The 4fφ level of PH¹⁵⁺ at R = 0.4 bohr

An electron in ℝ³ has H = −½Δ − 15/r_A − 1/r_B in atomic units, with A and B fixed 0.4 apart. In ξ = (r_A+r_B)/0.4 and η = (r_B−r_A)/0.4, 4fφ has axial angular momentum m = 3, no node in ξ and no node in η. We enclose the 4fφ eigenvalue E.

Bounds are rounded outwards (lower ones down, upper ones up). Gaps and percentages come from the printed numbers, unless stated otherwise.

At R = 0 the level is the 4f state of charge 16, at −8. At large R, 4fφ becomes A's n = 4 parabolic state with n₁ = 0, n₂ = 0, at −225/32. The united-atom series −8 + (10/21)R² estimates −7.9238, without proof.

With E = −(25/2)p², 2r_Ar_B(H−E) splits into
X = −∂(ξ²−1)∂ + 9/(ξ²−1) + p²(ξ²−1) − 6.4ξ on ξ > 1 and Y = −∂(1−η²)∂ + 9/(1−η²) + p²(1−η²) − 5.6η on |η| < 1.
Let α be X's lowest eigenvalue, and β Y's lowest. Both grow with p, and they cancel at the p of 4fφ. So any p and λ with α ≥ λ ≥ −β prove E ≥ −(25/2)p², and the reverse inequalities prove the reverse.

For a lower bound take p = 0.8 and λ = −12.1, and put ν = 6.4/2p = 4 and x = 1.6(ξ−1). Expand in Laguerre functions, f = x^(3/2) e^(−x/2) Σ cₖLₖ⁽³⁾(x), whose squared norms go as the binomials C(k+3,3). X is the diagonal 3.2(k+2) − ν(ν−1) − 6.4, plus D†D with D = x d/dx + x/2 − 3, minus 7.2/(x+3.2). D†D is a sum of squares that link neighbouring k. The last term is −9/4 plus more squares, since f²x/(x+3.2) is the minimum of (f−d)² + xd²/3.2 over a second series d with coefficients dₖ. Dropping the squares that reach k ≥ 2 can only lower X + 12.1. It leaves a diagonal tail ≥ 4.25 and this form, exact in the proof and rounded here:
−2.15c₀² + 4.2c₁² + (1.5c₀ + 4c₁)² + 2.25(c₀ − d₀)² + 9(c₁ − d₁)² + 2.813(d₀ − d₁)².
Gaussian elimination, here and below on the exact form, gives the pivots 5.06 (d₀), 1.35 (c₀), 9.09 (d₁), 1.23 (c₁). Each negative one counts an eigenvalue under λ, and with no negative pivot, α ≥ −12.1.

On series Σ (2l+1)uₗPₗ⁽³⁾(η) of associated Legendre functions, Y − 12.1 has the form Σ C(l+3,6)[(2l+1)(l²+l−17.7)uₗ² + 5.6(l+4)(uₗ−uₗ₊₁)² + 0.64(l+4)(l+5)(uₗ−uₗ₊₂)²/(2l+3)]. Dropping the squares that reach l ≥ 7 leaves a tail ≥ 38.3 and this symmetric 4×4 band matrix:
l | diagonal | to l+1 | to l+2 | pivot
3 | 3.282 | −39.2 | −3.982 | 3.28
4 | 527.0 | −313.6 | −29.32 | 58.9
5 | 5517 | −1411 | – | 3296
6 | 27976 | – | – | 27193
With no negative pivot, β ≥ 12.1 and E ≥ −(25/2)(0.8)² ≥ −8.000.

For an upper bound keep every square, but set the coefficients with k ≥ 2 or l ≥ 7 to zero, which can only raise α and β. At p = 0.795, λ = −12.15 and ν = 640/159, X + 12.15 gives
−2.317c₀² + 3.453c₁² + (1.525c₀ + 4c₁)² + 4(0.5252c₁)² + 2.25(c₀ − d₀)² + 9(c₁ − d₁)² + 2.830(d₀ − d₁)² + 14.15d₁²,
which is about −3.7 at (d₀, c₀, d₁, c₁) = (10, 23, −1, −5), so α < −12.15. Y − 12.15 gives Σ C(l+3,6)[(2l+1)(l²+l−17.75)uₗ² + 5.6(l+4)(uₗ−uₗ₊₁)² + 0.632025(l+4)(l+5)(uₗ−uₗ₊₂)²/(2l+3)], which is about −2.2 at (u₃, u₄, u₅, u₆) = (12, 1, 0, 0). So β < 12.15 and E < −7.900.

Keeping N Laguerre and L Legendre terms, and tuning p, gives these bounds on E. The spreads are the distances between the two bounds on α, and on β, at the true p.
N | L | α spread | β spread | lower | upper | gap/(−E) | time
0 | 0 | – | – | −13.9 | none | – | 6 ms
2 | 2 | 0.07 | 1 | −8.52 | −7.90 | 7.8% | 9 ms
2 | 4 | 0.07 | 0.0005 | −7.957 | −7.919 | 0.48% | 7 ms
3 | 4 | 0.0006 | 0.0005 | −7.93330 | −7.93274 | 0.0071% | 8 ms
4 | 6 | 3×10⁻⁵ | 3×10⁻⁸ | −7.932874 | −7.932860 | 0.00018% | 10 ms
5 | 6 | 2×10⁻⁶ | 3×10⁻⁸ | −7.9328667 | −7.9328654 | 1.6×10⁻⁵% | 10 ms
6 | 6 | 3×10⁻⁷ | 3×10⁻⁸ | −7.93286607 | −7.93286590 | 2.1×10⁻⁶% | 8 ms
The first row, with no squares, solves 8p + 3.2/p − 10.24/p² = 2.25. With long cuts but one whole group of squares omitted, the bound is −11.6 without 5.6(1−η) (46% too low), −8.68 without the differences of the dₖ (9.4% too low), −8.47 without D†D (6.8% too low) and −8.24 without p²(1−η²) (3.9% too low). The estimate −7.9238 was 0.11% too high.

Uncertified, the eigenfunctions of X and Y for 4fφ have ⟨ξ⟩ = 4.693, ⟨ξ²⟩ = 24.65, ⟨η⟩ = 0.153 and ⟨η²⟩ = 0.129. So ⟨1/r_A⟩ = 5(4.693 + 0.153)/(24.65 − 0.129) = 0.988, ⟨1/r_B⟩ = 5(4.693 − 0.153)/(24.65 − 0.129) = 0.926. Their unrounded values give ⟨−½Δ⟩ = 7.81 and, by the virial theorem, dE/dR = 0.30.

Changing the number of ξ nodes from 0, cuts that reach a gap of 0.01% before rounding give:
level | ξ, η nodes | p | N | L | E
4fφ | 0, 0 | 0.80 | 3 | 4 | [−7.9333, −7.9327]
5fφ | 1, 0 | 0.64 | 5 | 4 | [−5.0861, −5.0859]
6fφ | 2, 0 | 0.53 | 11 | 4 | [−3.5360, −3.5359]
7fφ | 3, 0 | 0.46 | 20 | 4 | [−2.6000, −2.5999]
8fφ | 4, 0 | 0.40 | 32 | 4 | [−1.9918, −1.9917]
Written as −256/(2(n−δ)²), their midpoints have the quantum defects δ ≈ −0.017, −0.017, −0.017, −0.017 and −0.017.